Casimir bounds for Fe₅ as a sulfide-bridged cubane with a dangling site

Sites 1, 2, 3 are Fe³⁺ (s = 5/2); sites 4, 5 are Fe²⁺ (s = 2). H = Σ J Sᵢ·Sⱼ over 7 bonds (model values, cm⁻¹):
J = 300 on 1–2, 1–3, 2–3
J = 150 on 1–4, 2–4, 3–4
J = 100 on 4–5
Bound E₀, the lowest of its 5400 energies, by splitting H into solvable pieces.

Bounds are rounded outwards (lower ones down, upper ones up). Gaps, the slack and its shares come from the printed numbers.

If H is a sum of pieces, E₀ is at least the sum of their lowest eigenvalues. S(A) sums the spins on the sites A, so S(A)² = Σ s(s+1) + 2Σ Sᵢ·Sⱼ. Two such spins of sizes a and b, coupled to c (written a ⊗ b → c), have S(A)·S(B) = [c(c+1) − a(a+1) − b(b+1)]/2. Images are under the 6 symmetries generated by (2 3) and (1 2).

Minimizing each bond, E₀ ≥ −3×300×(5/2)×(5/2 + 1) − 3×150×2×(5/2 + 1) − 100×2×(2 + 1) = −11625. That would need S₄·S(1,2,3,5) = −3×7 − 6 = −27, below its minimum −21.

A star is a site with some of its neighbours. A linear program shares the couplings among stars:
  150 S₁·S(2,3,4) ≥ −150×(5/2)×(7 + 1) = −3000; likewise S₂·S(1,3,4) and S₃·S(1,2,4)
  100 S₄·S₅ ≥ −100×2×(2 + 1) = −600
Pairs in several pieces get their full J: 2×150 = 300 on 1–2 (and pairs equivalent by symmetry). So E₀ ≥ −3×3000 − 600 = −9600. No weights do better: ⟨Sᵢ·Sⱼ⟩ = −7.5 on 1–2, 1–3, 2–3; −5 on 1–4, 2–4, 3–4; −6 on 4–5 obeys all such inequalities at this energy. But it makes S(1,2,3,4)² = 32.25 + 2×(−3×7.5 − 3×5) = −42.75, below its minimum 0.75.

Adding triangles and tetrahedra:
  75 S(1,2,3,4)² ≥ 75×(1/2)×(3/2) = 56.25
  75 S(1,2,3)² ≥ 75×(1/2)×(3/2) = 56.25
  100 S₄·S₅ ≥ −100×2×(2 + 1) = −600
Pairs in several pieces get their full J: 2×150 = 300 on 1–2. Subtract the squares' s(s+1) terms, 450×8.75 + 75×6 = 4387.5. So E₀ ≥ 56.25 + 56.25 − 600 − 4387.5 = −4875. Bicliques such as S(1,2)·S(3,4) gain nothing.

S(A)², S(B)² and S(A)·S(B) commute, so mixed pieces are solvable too, bonded or not:
  100 S₄·S(1,2,3,5) + 30 S(1,2,3,5)² is least at 2 ⊗ 5/2 → 1/2: 100×(−7) + 30×8.75 = −437.5
  50 S₄·S(1,2,3) + 50 S(1,2,3)² is least at 2 ⊗ 3/2 → 1/2: 50×(−4.5) + 50×3.75 = −37.5
  −60 S₅·S(1,2,3) + 70 S(1,2,3)² is least at 2 ⊗ 1/2 → 5/2: −60×1 + 70×0.75 = −7.5
Pairs in several pieces get their full J: 140 + 100 + 60 = 300 on 1–2; 100 + 50 = 150 on 1–4; 60 − 60 = 0 on 1–5. Subtract the squares' s(s+1) terms, 30×6 + 450×8.75 = 4117.5. So E₀ ≥ −437.5 − 37.5 − 7.5 − 4117.5 = −4600.

Any state's mean energy bounds E₀ from above. A collinear state with 2, 4 down frustrates 1–3, 2–4 and gives −2×1875 − 2×750 − 400 + 750 + 1875 = −3025. In a coupled state Sᵢ acts as gᵢS(A) (projection theorem), with g = 1 at first. Joining A to B adds the energy K times the product S(A)·S(B), where K = Σ J gᵢgⱼ over the bonds between them:
  S₂ with S₃, 5/2 ⊗ 5/2 → 3: product (12 − 8.75 − 8.75)/2 = −2.75, K = 300, energy −825; g scales by 1/2 and 1/2.
  S₁ with S(2,3), 5/2 ⊗ 3 → 1/2: product (0.75 − 8.75 − 12)/2 = −10, K = 2×300×(1/2) = 300, energy −3000; g scales by (8.75 − 10)/0.75 = −5/3 and 8/3.
  S(1,2,3) with S₅, 1/2 ⊗ 2 → 5/2: product (8.75 − 0.75 − 6)/2 = 1, K = 0, energy 0; g scales by (0.75 + 1)/8.75 = 1/5 and 4/5.
  S(1,2,3,5) with S₄, 5/2 ⊗ 2 → 1/2: product (0.75 − 8.75 − 6)/2 = −7, K = 150×(−1/3) + 2×150×(4/15) + 100×(4/5) = 110, energy −770.
So E₀ ≤ −825 − 3000 − 770 = −4595, with S = 1/2.

method | certified E₀ | relative gap to −4596.63
7 bonds | ≥ −11625.0 | 153%
+ 23 stars | ≥ −9600.0 | 109%
+ 5 triangles and tetrahedra | ≥ −4875.0 | 6.1%
+ 3 bicliques | ≥ −4875.0 | 6.1%
3 pieces as above | ≥ −4600.0 | 0.073%
SDP, ⟨O†O⟩ ≥ 0 for O linear in the spins (4 moments, <0.1 s) | ≥ −4762.6 | 3.6%
SDP, O quadratic (20 moments, <0.1 s) | ≥ −4599.6 | 0.065%
collinear | ≤ −3025.0 | 34%
coupled | ≤ −4595.0 | 0.035%
diagonalization (blocks ≤ 95, <0.1 s) | −4596.64 to −4596.63 | 0

Uncertified ⟨Sᵢ·Sⱼ⟩, averaged over images, in one of the degenerate ground states (coupled state in brackets): −4.25 (−4.25) on 1–2, −0.48 (−0.47) on 1–4, −5.53 (−5.60) on 4–5. The last split's slack, −4596.63 + 4600 = 3.37, divides among its pieces by how far their means in that state (from unrounded correlations) exceed their minima:
piece | mean | minimum | share with images
50 S₄·S(1,2,3) + 50 S(1,2,3)² | −35.25 | −37.5 | 67%
−60 S₅·S(1,2,3) + 70 S(1,2,3)² | −6.83 | −7.5 | 20%
100 S₄·S(1,2,3,5) + 30 S(1,2,3,5)² | −437.06 | −437.5 | 13%

Diagonalization finds S = 1/2 for the ground state. It puts other total spins, led by 3/2, above −4473.5, so at least 123.13 cm⁻¹ higher.